13 repelling beads joined by 21 springs

Classical beads a to m move in three dimensions. Each of the springs ab, al, am, bc, bk, cd, cl, de, dg, ef, em, fg, fj, fl, gh, hi, hk, ij, im, jk, jl has the energy r²/2, and each of the 78 pairs of beads adds 1/r, r being their distance. Springs can cross. Enclose the lowest energy E₀.

Bounds are rounded outwards (lower ones down, upper ones up), the best c down, and energies in other dimensions up. Unless stated otherwise, gaps come from the printed bounds.

For any w > 0, 1/r ≥ m(w) − wr²/2 with m = (3/2)w^(1/3), and equality at w = 1/r³. Giving each pair a weight w leaves Σ m(w) plus a quadratic form in the positions, with the matrix Ω = L − L(w), where L is the springs' graph Laplacian and L(w) that of the weights. So Ω ⪰ 0 proves E₀ ≥ Σ m(w).

Equal weights. The degrees are 3, 3, 3, 3, 3, 4, 3, 3, 3, 4, 3, 4, 3, and det(λ − L) = λ(λ − 4)²(λ² − 6λ + 7)(λ² − 8λ + 13)(λ³ − 10λ² + 28λ − 22)². Its lowest nonzero root, 1.3446, must cover the eigenvalue 13w of L(w), so w = 0.1034 (rounded down) and E₀ ≥ 54.91.

Paths. There are 21, 39, 18 pairs at graph distances D = 1, 2, 3. Try w = c/D³. By Cauchy–Schwarz a pair's r² is at most D times the sum of r² along a shortest path, so it loads each spring there by c/D², shared equally among such paths. The loads, divided by c, are
bk cd gh: 1 + 4/4 + (10/3)/9 = 2.3704
am em im: 1 + 4/4 + (8/3)/9 = 2.2963
cl fg jk: 1 + 4/4 + (7/3)/9 = 2.2593
al ef fj fl ij jl: 1 + 4/4 + 2/9 = 2.2222
bc dg hk: 1 + 3/4 + 3/9 = 2.0833
ab de hi: 1 + 3/4 + (8/3)/9 = 2.0463
Loads up to 1 keep Ω ⪰ 0, so c ≈ 0.4219. The unrounded c gives m ≈ 1.1250, 0.5625, 0.3750 and E₀ ≥ 52.31. Testing Ω directly allows c = 0.5752, for 58.00.

Free weights. E is convex in the Gram matrix of the beads, so its minimum in 12 dimensions is easy to find, and its unrounded distances give the best w, here rounded down.
pairs | D | r | w | m | r in 3D
ab de hi | 1 | 1.363 | 0.394 | 1.0997 | 1.50
al ef ij | 1 | 1.329 | 0.426 | 1.1287 | 1.13
am em im | 1 | 1.472 | 0.313 | 1.0184 | 1.57
bc dg hk | 1 | 1.381 | 0.379 | 1.0855 | 1.47
bk cd gh | 1 | 1.503 | 0.294 | 0.9974 | 1.55
cl fg jk | 1 | 1.347 | 0.408 | 1.1125 | 1.18
fj fl jl | 1 | 1.312 | 0.442 | 1.1426 | 1.29
ac eg ik | 2 | 1.821 | 0.165 | 0.8227 | 2.05
ae ai ei | 2 | 2.238 | 0.0892 | 0.6702 | 2.40
af ej il | 2 | 2.268 | 0.0857 | 0.6613 | 2.20
aj el fi | 2 | 1.924 | 0.14 | 0.7789 | 1.72
ak ce gi | 2 | 2.187 | 0.0956 | 0.6859 | 2.34
bd bh dh | 2 | 2.547 | 0.0605 | 0.5889 | 2.75
bj dl fh | 2 | 2.027 | 0.12 | 0.7399 | 1.77
bl df hj | 2 | 1.606 | 0.241 | 0.9335 | 1.35
bm dm hm | 2 | 2.449 | 0.068 | 0.6122 | 2.71
cf gj kl | 2 | 2.004 | 0.124 | 0.7480 | 1.95
cg ck gk | 2 | 2.278 | 0.0846 | 0.6585 | 2.37
cj fk gl | 2 | 2.284 | 0.0839 | 0.6567 | 2.20
fm jm lm | 2 | 1.937 | 0.137 | 0.7733 | 1.66
ad bi eh | 3 | 2.606 | 0.0564 | 0.5752 | 2.85
ag ci ek | 3 | 2.997 | 0.0371 | 0.5003 | 3.23
ah be di | 3 | 2.846 | 0.0433 | 0.5267 | 3.07
bf dj hl | 3 | 2.533 | 0.0615 | 0.5921 | 2.42
bg ch dk | 3 | 2.806 | 0.0452 | 0.5343 | 2.97
cm gm km | 3 | 2.556 | 0.0599 | 0.5869 | 2.80
Ω has the diagonal 1.066, 1.177, 1.139, 1.177, 1.066, 1.289, 1.139, 1.177, 1.066, 1.289, 1.139, 1.289, 1.266, and exact elimination finds only the positive pivots 1.07, 0.832, 0.780, 0.611, 0.609, 0.829, 0.248, 0.03, 0.328, 0.02, 0.004, 0.004. So E₀ ≥ 60.69. Weights of 14 digits (<0.01 s) give 60.72, and with the best of 150 descents in 3D,
60.72 ≤ E₀ ≤ 61.30.

Relative to the upper bound, the gap is 10% with equal weights, 15% with paths, 5.4% with the best c and 0.95% with free weights. The relaxed optimum spans 4 dimensions (numerically), with Σx² = 9.20, 9.20, 6.34, 2.37 along its principal axes. The trial has Σx² = 10.3, 10.3, 8.05. Of the gap, from unrounded values, 4.3% is the quadratic form Ω, and the tangents lose 95.7%, led by the rows of al (14.8%), bl (14.1%) and fm (9.4%). The best energies found in 1D (91.37) and in 2D (65.58) obey the same bound.